A parabolic quantum dot with Dresselhaus coupling

An electron in the continuum plane has H = ½π² + ½r² + 0.75(σ_xπ_x − σ_yπ_y), with π = p, Pauli matrices σ and ħ = m = e = 1. Enclose E, the lowest level with J = L_z − σ_z/2 = −1/2.

Bounds, including intermediate ones, are rounded outwards (lower ones down, upper ones up). Relative gaps and percentages come from the printed numbers.

With n₊ and n₋ circular quanta, L_z = n₊ − n₋ and the energy is 1 + n₊ + n₋. The coupling raises n₊ while turning ↓ to ↑, with the squared element 0.5625(n₊ + 1), and raises n₋ while turning ↑ to ↓, with 0.5625(n₋ + 1). The sector is a chain with energies aᵢ and bonds bᵢ from i to i + 1:
i | n₊, n₋, spin | aᵢ | bᵢ²
0 | 0, 0, ↑ | 1 | 0.5625
1 | 0, 1, ↓ | 2 | 0.5625
2 | 1, 1, ↑ | 3 | 1.125
3 | 1, 2, ↓ | 4 | 1.125
4 | 2, 2, ↑ | 5 | 1.6875
5 | 2, 3, ↓ | 6 | 1.6875
6 | 3, 3, ↑ | 7 | 2.25
7 | 3, 4, ↓ | 8 | 2.25

Read as a gauge field, the coupling costs 0.5625, and the diamagnetic inequality gives H ≥ 1 − 0.5625 = 0.4375.

Cutting the chain gives upper bounds. For lower bounds, Cauchy–Schwarz trades each bond b of the tail for shifts −w and −b²/w of its two sites. If the tail then stays above ε, there are at most as many levels below ε as negative pivots dᵢ = aᵢ − ε − bᵢ²/dᵢ₊₁.

Keep 3 sites, with w alternating between 0.36 and 0.29 from b₂ on. Site 3 becomes 4 − 0.29 − 1.125/0.36 ≥ 0.585, and site 4 becomes 5 − 0.36 − 1.125/0.29 ≥ 0.760. Every two sites these rise by 0.44 and 0.060. At ε = 0.531:
  d₂ = 2.469 − 0.36 ≈ 2.109
  d₁ = 1.469 − 0.5625/2.109 ≈ 1.2023
  d₀ = 0.469 − 0.5625/1.2023 ≈ 0.0011
With no negative pivots, E ≥ 0.531. The plain cut at ε = 0.543 has
  d₂ = 2.457
  d₁ = 1.457 − 0.5625/2.457 ≈ 1.2281
  d₀ = 0.457 − 0.5625/1.2281 ≈ −0.0010
With one negative pivot, E ≤ 0.543.

Keep 6 sites, with w alternating between 0.29 and 0.32 from b₅ on. Site 6 becomes 7 − 0.32 − 1.6875/0.29 ≥ 0.8610344, and site 7 becomes 8 − 0.29 − 2.25/0.32 ≥ 0.6787500. Every two sites these rise by 0.060 and 0.24. At ε = 0.5320675:
  d₅ = 5.4679325 − 0.29 ≈ 5.1779325
  d₄ = 4.4679325 − 1.6875/5.1779325 ≈ 4.14203022
  d₃ = 3.4679325 − 1.125/4.14203022 ≈ 3.196326563
  d₂ = 2.4679325 − 1.125/3.196326563 ≈ 2.1159659603
  d₁ = 1.4679325 − 0.5625/2.1159659603 ≈ 1.2020964655
  d₀ = 0.4679325 − 0.5625/1.2020964655 ≈ 0.0000000036
With no negative pivots, E ≥ 0.5320675. The plain cut at ε = 0.5320718 has
  d₅ = 5.4679282
  d₄ = 4.4679282 − 1.6875/5.467928 ≈ 4.1593104
  d₃ = 3.4679282 − 1.125/4.1593104 ≈ 3.1974507
  d₂ = 2.4679282 − 1.125/3.1974507 ≈ 2.1160854
  d₁ = 1.4679282 − 0.5625/2.1160854 ≈ 1.20210717
  d₀ = 0.4679282 − 0.5625/1.20210717 ≈ −0.00000013
With one negative pivot, E ≤ 0.5320718.

In exact arithmetic, with gaps relative to the oscillator energy 1:
sites | first w | lower | upper | relative gap | seconds
1 | 0.48 | 0.51 | 1.01 | 0.50 | 0.03
2 | 0.29 | 0.525 | 0.599 | 0.074 | 0.04
3 | 0.36 | 0.531 | 0.543 | 0.012 | 0.04
4 | 0.29 | 0.53199 | 0.53299 | 0.0010 | 0.04
5 | 0.33 | 0.532066 | 0.532141 | 7.5e-5 | 0.04
6 | 0.29 | 0.5320675 | 0.5320718 | 4.3e-6 | 0.04
8 | 0.29 | 0.5320677450 | 0.5320677534 | 8.4e-9 | 0.05

The eigenstate's weights on sites 0 to 5 are about 0.6925, 0.2696, 0.0339, 0.0037, 2.4e-4 and 1.5e-5 (uncertified). They give ⟨σ_z⟩ ≈ 0.453. Second-order perturbation theory from site 0 gives 1 − 0.5625/1 ≈ 0.4375, which is below the best lower bound by 9.5% of 1.

The lowest level at six values of J:
J | without the coupling | lower | upper
3/2 | 2 | 1.25058 | 1.25059
1/2 | 1 | 0.53206 | 0.53207
−1/2 | 1 | 0.53206 | 0.53207
−3/2 | 2 | 1.25058 | 1.25059
−5/2 | 3 | 2.02740 | 2.02741
−7/2 | 4 | 2.83638 | 2.83639